Density-matrix bounds for triacetylene (C₆H₂) as C1–C2–C3 bends, (6e, 6o)

The model geometry is linear, with these bond lengths in Å: C1–C2, C5–C6 1.21; C2–C3, C4–C5 1.35; C3–C4 1.22; C1–H1, C6–H2 1.05. From there the angle C1–C2–C3 is set to θ = 90°, 105°, 120°, 135°, 150°, 165° and 180°, the two arms turning rigidly. At each point H is the Coulomb Hamiltonian of 6 electrons in the 6 natural orbitals of a ¹A′ CASSCF/6-31G solution, with 16 inner orbitals (16 a′) kept full. This finite model is defined by its integrals in double precision, and its lower bounds say nothing about the continuum.

Orbitals at 165° (Cs labels; main atomic weights):
1 (a″): π(C–C); C3/C4 2p 52%, C5 2p 17%, C2 2p 16%
2 (a″): π(C1–C2, C5–C6); C1/C6 2p 43%, C5 2p 26%, C2 2p 26%
3 (a″): mixed π; C3/C4 2p 43%, C1 2p 21%, C6 2p 20%
4 (a″): mixed π; C1/C6 2p 42%, C4 2p 22%, C3 2p 21%
5 (a″): π*(C1–C2, C5–C6); C2 2p 26%, C5 2p 26%, C6 2p 22%
6 (a″): π*(C–C); C4 2p 26%, C3 2p 26%, C5 2p 17%

E(θ) is H's lowest singlet eigenvalue, in millihartree (mEh) from −228.097 hartree. The correlation energy will mean its depth below the restricted Hartree–Fock solution of H that is reached from Φ, the closed-shell determinant of these orbitals with most weight in that state. How do the lower bounds hold up along this path, and do MP2 or coupled cluster fall below them?

Energy bounds are rounded outwards (lower ones down, upper ones up), and MP2, CCSD and CCSD(T) energies towards E. The bounds' gaps, and the percentages that follow, come from the printed numbers.

⟨H⟩ is linear in the one- and two-electron density matrices (the moments), so its minimum under conditions that every state obeys is a lower bound, here certified in interval arithmetic. The minimizing moments are called the optimum. With annihilators a, occupations n = a†a and their total N, ⟨B†B⟩ ≥ 0 for any linear combination B of monomials aa (D), a†a† (Q) or a†a (G). For aaa (T1) or a†aa (T2), the three-electron terms cancel in ⟨B†B + BB†⟩ ≥ 0. The moments are spin-invariant, and obey the sum rules ⟨X(N − 6)⟩ = ⟨XS_z⟩ = 0 for X = 1 or a†a.

Full CI gives the trial state Ψ (¹A′), which is numerically exact, so the gaps below are the lower bounds' own slack.
θ | natural occupations | weight of Φ | correlation energy | E ≤
90° | 1.96 1.94 1.90 0.11 0.06 0.04 | 0.90 | 75.8 | 53.746
105° | 1.96 1.94 1.90 0.11 0.06 0.04 | 0.90 | 76.6 | 18.091
120° | 1.96 1.94 1.90 0.11 0.06 0.04 | 0.90 | 77.7 | −17.786
135° | 1.95 1.94 1.90 0.11 0.06 0.04 | 0.90 | 78.3 | −46.668
150° | 1.95 1.94 1.90 0.11 0.06 0.04 | 0.90 | 78.5 | −66.849
165° | 1.95 1.94 1.90 0.11 0.06 0.04 | 0.90 | 78.6 | −78.563
180° | 1.95 1.94 1.90 0.11 0.06 0.04 | 0.90 | 78.6 | −82.470

Lower bounds, with each gap as a share of the correlation energy:
θ | DQ | DQG | DQG+T1 | DQG+T1+T2
90° | −190 (322%) | 49.95 (5.0%) | 53.264 (0.64%) | 53.709 (0.049%)
105° | −253 (354%) | 14.18 (5.1%) | 17.567 (0.68%) | 18.048 (0.056%)
120° | −311 (377%) | −21.84 (5.2%) | −18.354 (0.73%) | −17.833 (0.060%)
135° | −355 (394%) | −50.81 (5.3%) | −47.269 (0.77%) | −46.719 (0.065%)
150° | −384 (404%) | −71.05 (5.4%) | −67.473 (0.79%) | −66.902 (0.068%)
165° | −400 (409%) | −82.80 (5.4%) | −79.201 (0.81%) | −78.618 (0.070%)
180° | −405 (410%) | −86.72 (5.4%) | −83.112 (0.82%) | −82.526 (0.071%)
mean seconds | 0.04 | 0.08 | 0.2 | 1.1

Next is the DQG optimum, uncertified. An eigenvalue is the least value of a condition's mean square over B with coefficients of norm 1 (– if above −10⁻⁵).
θ | DQG gap | largest difference from Ψ's occupations | T1 eigenvalue | T2 eigenvalue | gap closed by T1
90° | 3.796 | 0.0060 | −0.0067 | −0.010 | 87%
105° | 3.911 | 0.0059 | −0.0068 | −0.010 | 87%
120° | 4.054 | 0.0061 | −0.0068 | −0.011 | 86%
135° | 4.142 | 0.0062 | −0.0068 | −0.011 | 85%
150° | 4.201 | 0.0063 | −0.0067 | −0.011 | 85%
165° | 4.237 | 0.0064 | −0.0067 | −0.011 | 85%
180° | 4.25 | 0.0064 | −0.0067 | −0.011 | 85%

At 90°, Ψ has the leading weights |222000⟩ 0.903, |220200⟩ 0.023, |211110⟩ 0.018 (digits are occupations of that point's natural orbitals, in order). The DQG optimum violates T1, for example on orbitals 1 [π(C–C)], 3, 4 [mixed π] and 6 [π*(C–C)]. Take B₁ = a₄↓a₃↑a₁↑, B₂ = a₆↑a₃↑a₁↓ and B₃ = a₆↓a₃↑a₁↑ (braces are anticommutators).
rounded mean of | Ψ | DQG
{B₁†, B₁} = n₁↑n₃↑n₄↓ + (1−n₁↑)(1−n₃↑)(1−n₄↓) = 1 − n₁↑ − n₃↑ − n₄↓ + n₁↑n₃↑ + n₁↑n₄↓ + n₃↑n₄↓ | 0.0108 | 0.0090
{B₂†, B₂} = n₁↓n₃↑n₆↑ + (1−n₁↓)(1−n₃↑)(1−n₆↑) | 0.0101 | 0.0046
{B₃†, B₃} = n₁↑n₃↑n₆↓ + (1−n₁↑)(1−n₃↑)(1−n₆↓) | 0.0051 | 0.0023
{B₁†, B₂} = [n₃↑ + (1−n₃↑)]a†₁↑a†₄↓a₆↑a₁↓ = a†₁↑a†₄↓a₆↑a₁↓ | −0.0002 | 0.0000
{B₁†, B₃} = [n₁↑n₃↑ − (1−n₁↑)(1−n₃↑)]a†₄↓a₆↓ = −(1 − n₁↑ − n₃↑)a†₄↓a₆↓ | 0.0052 | 0.0054
{B₂†, B₃} = [n₃↑ + (1−n₃↑)]a†₁↓a†₆↑a₆↓a₁↑ = a†₁↓a†₆↑a₆↓a₁↑ | 0.0022 | 0.0039
For B = B₁ + B₂ − 2B₃, the last column gives ⟨B†B + BB†⟩ = 0.0090 + 0.0046 + 4×0.0023 + 2×0.0000 − 4×0.0054 − 4×0.0039 = −0.0144, against 0.0113 in Ψ. Alone, this 3×3 block, the better of two tried, gives E ≥ 49.99, closing 1.1% of the gap.

At 165°, Ψ has the leading weights |222000⟩ 0.898, |220200⟩ 0.022, |211110⟩ 0.020. The DQG optimum violates T1, for example on orbitals 1 [π(C–C)], 2 [π(C1–C2, C5–C6)], 3, 4 [mixed π], 5 [π*(C1–C2, C5–C6)] and 6 [π*(C–C)]. Take B₁ = a₄↑a₃↑a₂↑, B₂ = a₅↑a₃↑a₁↑ and B₃ = a₆↑a₃↑a₂↑.
rounded mean of | Ψ | DQG
{B₁†, B₁} = n₂↑n₃↑n₄↑ + (1−n₂↑)(1−n₃↑)(1−n₄↑) = 1 − n₂↑ − n₃↑ − n₄↑ + n₂↑n₃↑ + n₂↑n₄↑ + n₃↑n₄↑ | 0.0110 | 0.0103
{B₂†, B₂} = n₁↑n₃↑n₅↑ + (1−n₁↑)(1−n₃↑)(1−n₅↑) | 0.0128 | 0.0098
{B₃†, B₃} = n₂↑n₃↑n₆↑ + (1−n₂↑)(1−n₃↑)(1−n₆↑) | 0.0069 | 0.0029
{B₁†, B₂} = [n₃↑ + (1−n₃↑)]a†₂↑a†₄↑a₅↑a₁↑ = a†₂↑a†₄↑a₅↑a₁↑ | 0.0068 | 0.0071
{B₁†, B₃} = [n₂↑n₃↑ − (1−n₂↑)(1−n₃↑)]a†₄↑a₆↑ = −(1 − n₂↑ − n₃↑)a†₄↑a₆↑ | −0.0023 | −0.0018
{B₂†, B₃} = [n₃↑ + (1−n₃↑)]a†₁↑a†₅↑a₆↑a₂↑ = a†₁↑a†₅↑a₆↑a₂↑ | 0.0056 | 0.0058
For B = B₁ − B₂ + B₃, the last column gives ⟨B†B + BB†⟩ = 0.0103 + 0.0098 + 0.0029 − 2×0.0071 − 2×0.0018 − 2×0.0058 = −0.0064, against 0.0013 in Ψ. Alone, this 3×3 block gives E ≥ −82.73, closing 1.7% of the gap.

That optimum also violates T2, for example on orbitals 4 [mixed π], 5 [π*(C1–C2, C5–C6)] and 6 [π*(C–C)]. Take B₁ = a†₅↓a₆↑a₄↑ and B₂ = a†₆↓a₅↑a₄↑.
rounded mean of | Ψ | DQG
{B₁†, B₁} = n₄↑(1−n₅↓)n₆↑ + (1−n₄↑)n₅↓(1−n₆↑) = n₅↓ − n₄↑n₅↓ + n₄↑n₆↑ − n₅↓n₆↑ | 0.0136 | 0.0100
{B₂†, B₂} = n₄↑n₅↑(1−n₆↓) + (1−n₄↑)(1−n₅↑)n₆↓ | 0.0068 | 0.0033
{B₁†, B₂} = −[n₄↑ + (1−n₄↑)]a†₆↑a†₆↓a₅↓a₅↑ = −a†₆↑a†₆↓a₅↓a₅↑ | −0.0047 | −0.0074
In the last column the cross term's size exceeds the Cauchy–Schwarz limit √(0.0100×0.0033) = 0.0057. For B = B₁ + 2B₂, ⟨B†B + BB†⟩ = 0.0100 + 4×0.0033 − 4×0.0074 = −0.0064, against 0.0220 in Ψ. Alone, this 2×2 block gains next to nothing.

At 180°, where the DQG gap is largest in mEh, Ψ has the leading weights |222000⟩ 0.898, |220200⟩ 0.022, |211110⟩ 0.020. The DQG optimum violates T1, for example on orbitals 1 [π(C–C)], 2 [π(C1–C2, C5–C6)], 3, 4 [mixed π], 5 [π*(C1–C2, C5–C6)] and 6 [π*(C–C)]. Take B₁ = a₄↑a₃↑a₂↑, B₂ = a₅↑a₃↑a₁↑ and B₃ = a₆↑a₃↑a₂↑.
rounded mean of | Ψ | DQG
{B₁†, B₁} = n₂↑n₃↑n₄↑ + (1−n₂↑)(1−n₃↑)(1−n₄↑) = 1 − n₂↑ − n₃↑ − n₄↑ + n₂↑n₃↑ + n₂↑n₄↑ + n₃↑n₄↑ | 0.0110 | 0.0103
{B₂†, B₂} = n₁↑n₃↑n₅↑ + (1−n₁↑)(1−n₃↑)(1−n₅↑) | 0.0128 | 0.0098
{B₃†, B₃} = n₂↑n₃↑n₆↑ + (1−n₂↑)(1−n₃↑)(1−n₆↑) | 0.0069 | 0.0030
{B₁†, B₂} = [n₃↑ + (1−n₃↑)]a†₂↑a†₄↑a₅↑a₁↑ = a†₂↑a†₄↑a₅↑a₁↑ | 0.0068 | 0.0071
{B₁†, B₃} = [n₂↑n₃↑ − (1−n₂↑)(1−n₃↑)]a†₄↑a₆↑ = −(1 − n₂↑ − n₃↑)a†₄↑a₆↑ | 0.0023 | 0.0018
{B₂†, B₃} = [n₃↑ + (1−n₃↑)]a†₁↑a†₅↑a₆↑a₂↑ = a†₁↑a†₅↑a₆↑a₂↑ | −0.0056 | −0.0058
For B = B₁ − B₂ − B₃, the last column gives ⟨B†B + BB†⟩ = 0.0103 + 0.0098 + 0.0030 − 2×0.0071 − 2×0.0018 − 2×0.0058 = −0.0063, against 0.0013 in Ψ. Alone, this 3×3 block gives E ≥ −86.64, closing 1.9% of the gap.

MP2, CCSD (iterated from the CISD amplitudes) and CCSD(T) are floating-point values for the same H, on the restricted Hartree–Fock solution that Φ relaxes to.
θ | HOMO–LUMO gap (hartree) | MP2 | CCSD | CCSD(T)
90° | 0.48 | 86.8 | 54.03 | 53.814
105° | 0.47 | 51.5 | 18.38 | 18.160
120° | 0.47 | 16.0 | −17.48 | −17.712
135° | 0.47 | −12.6 | −46.35 | −46.590
150° | 0.47 | −32.8 | −66.52 | −66.768
165° | 0.47 | −44.5 | −78.24 | −78.481
180° | 0.47 | −48.5 | −82.14 | −82.387
All the values shown lie above the upper bounds, and so above E.

One point's lower bound and another's upper bound enclose E(90°) − E(180°), which the trial energies put at 136.216.
conditions | at least | at most | width over that
DQG | 49.95 − (−82.470) = 132.42 | 53.746 − (−86.72) = 140.466 | 5.9%
DQG+T1 | 53.264 − (−82.470) = 135.734 | 53.746 − (−83.112) = 136.858 | 0.83%
DQG+T1+T2 | 53.709 − (−82.470) = 136.179 | 53.746 − (−82.526) = 136.272 | 0.068%
DQG+T1 proves that 180° is the lowest of these points in this orbital space, whereas DQG cannot rule out 165°.